Weighted Anderson clusters for a spin-(1, ½, 1, ½) Heisenberg strip with four sites, one triangle and one hexagon per cell

Each cell n ∈ ℤ has spins aₙ, bₙ, cₙ and dₙ of lengths 1, ½, 1 and ½ (ħ = 1), and

H = Σₙ [aₙ·bₙ + aₙ·dₙ + aₙ·aₙ₊₁ + bₙ·aₙ₊₁ + cₙ·bₙ₊₁ + dₙ·cₙ₊₁].

Bound the ground-state energy per cell, e, by sharing each coupling among its copies in a finite cluster, equally and then optimally.

Gaps come from the printed, rounded bounds.

If the translates of K add up to H, then e is at least K's lowest level. All bounds are verified and rounded outwards. On the consecutive sites a₁, b₁, c₁, d₁, a₂, b₂, c₂ (written a₁…c₂), equal shares give

K = (1/2) (a₁·b₁ + a₂·b₂) + a₁·d₁ + a₁·a₂ + b₁·a₂ + c₁·b₂ + d₁·c₂.

The lowest sectors of K begin at −4.7563 for total spin ½ (30 multiplets), −4.675 for 3/2 (42), −3.630 for 5/2 (34) and −1.914 for 7/2 (18). So e ≥ −4.757.

The lowest multiplet has ⟨a₁·b₁⟩ = 0.47 and ⟨a₂·b₂⟩ = −0.33. To first order, moving part of a positive coupling to a copy with a higher mean raises the level. Optimizing and rounding gives

K = a₁·b₁ + a₁·d₁ + a₁·a₂ + b₁·a₂ + c₁·b₂ + d₁·c₂.

The lowest sectors of K begin at −4.430 for total spin ½, −4.430 for 3/2, −3.300 for 5/2 and −1.800 for 7/2. So e ≥ −4.430. This cluster's −4.416 in the table below uses the shares before rounding.

Matrix-product states of bond dimension χ give e ≤ −2.995 (χ = 2), −3.356 (χ = 4), −3.679 (χ = 8), −3.728 (χ = 16), −3.770 (χ = 32) and −3.775 (χ = 48). For 8 of the 15 clusters tried, picked by their results, the table has the lower bound with equal shares, that level's total spin, and the bound with optimized shares. A gap is the distance to −3.775 as a fraction of |e| ≈ 3.775.

cluster | spins | states | equal shares | total spin | gap | optimized | gap | time
a₁…c₂ | 7 | 648 | −4.757 | ½ | 26% | −4.416 | 17% | 0.04 s
a₁…d₂ | 8 | 1296 | −4.679 | 1 | 24% | −4.367 | 16% | 0.06 s
b₁…b₃ | 9 | 2592 | −4.870 | 3/2 | 29% | −4.633 | 23% | 0.1 s
d₁…d₃ | 9 | 2592 | −4.676 | 3/2 | 24% | −4.365 | 16% | 0.1 s
a₁…a₃ | 9 | 3888 | −4.186 | 2 | 11% | −4.005 | 6.1% | 0.2 s
c₁…c₃ | 9 | 3888 | −4.690 | 0 | 24% | −4.290 | 14% | 0.2 s
a₁…b₃ | 10 | 7776 | −4.179 | 5/2 | 11% | −3.974 | 5.3% | 0.6 s
d₁…b₄ | 11 | 15552 | −4.235 | 2 | 12% | −3.973 | 5.2% | 1 s

So −3.973 ≤ e ≤ −3.775. The lower bound comes from the row d₁…b₄, by a separate certificate that is not printed. On d₁…d₃ optimizing gains 0.311. With the rest kept equal, reweighting aₙ·bₙ alone recovers 68% of the unrounded gain; aₙ·dₙ alone, 0.6%; dₙ·cₙ₊₁ alone, 11% (separate gains need not add up).

On d₁…b₄, the rounded shares below, listed from left to right, prove e ≥ −3.975. This cluster's −3.973 in the table above uses the shares before rounding. At the optimum, some state of the lowest level gives all copies of a term one mean. The means are uncertified.

term | copies' means at equal shares | new shares | common mean at the optimum | trial state
aₙ·bₙ | 0.44, 0.15, −0.54 | 0.28, 0.77, −0.05 | −0.144 | −0.262
aₙ·dₙ | −0.72, −0.70 | 0.74, 0.26 | −0.575 | −0.512
aₙ·aₙ₊₁ | −1.29, −1.21 | 0.5, 0.5 | −1.287 | −1.208
bₙ·aₙ₊₁ | −0.68, −0.45 | 0.37, 0.63 | −0.192 | −0.005
cₙ·bₙ₊₁ | −0.88, −0.86 | 0.81, 0.19 | −0.928 | −0.937
dₙ·cₙ₊₁ | −0.99, −0.73 | 0.01, 0.99 | −0.847 | −0.851

With coupling J on dₙ·cₙ₊₁, the cluster a₁…c₂ has these rounded best shares. The upper bounds use χ ≤ 16.

J | equal-share bound | shares of aₙ·bₙ | e ≥ | e ≤
0.25 | −4.305 | 1.25, −0.25 | −4.005 | −3.215
0.5 | −4.414 | 1, 0 | −4.116 | −3.351
1.5 | −5.180 | 1, 0 | −4.841 | −4.167
2 | −5.635 | 1, 0 | −5.292 | −4.631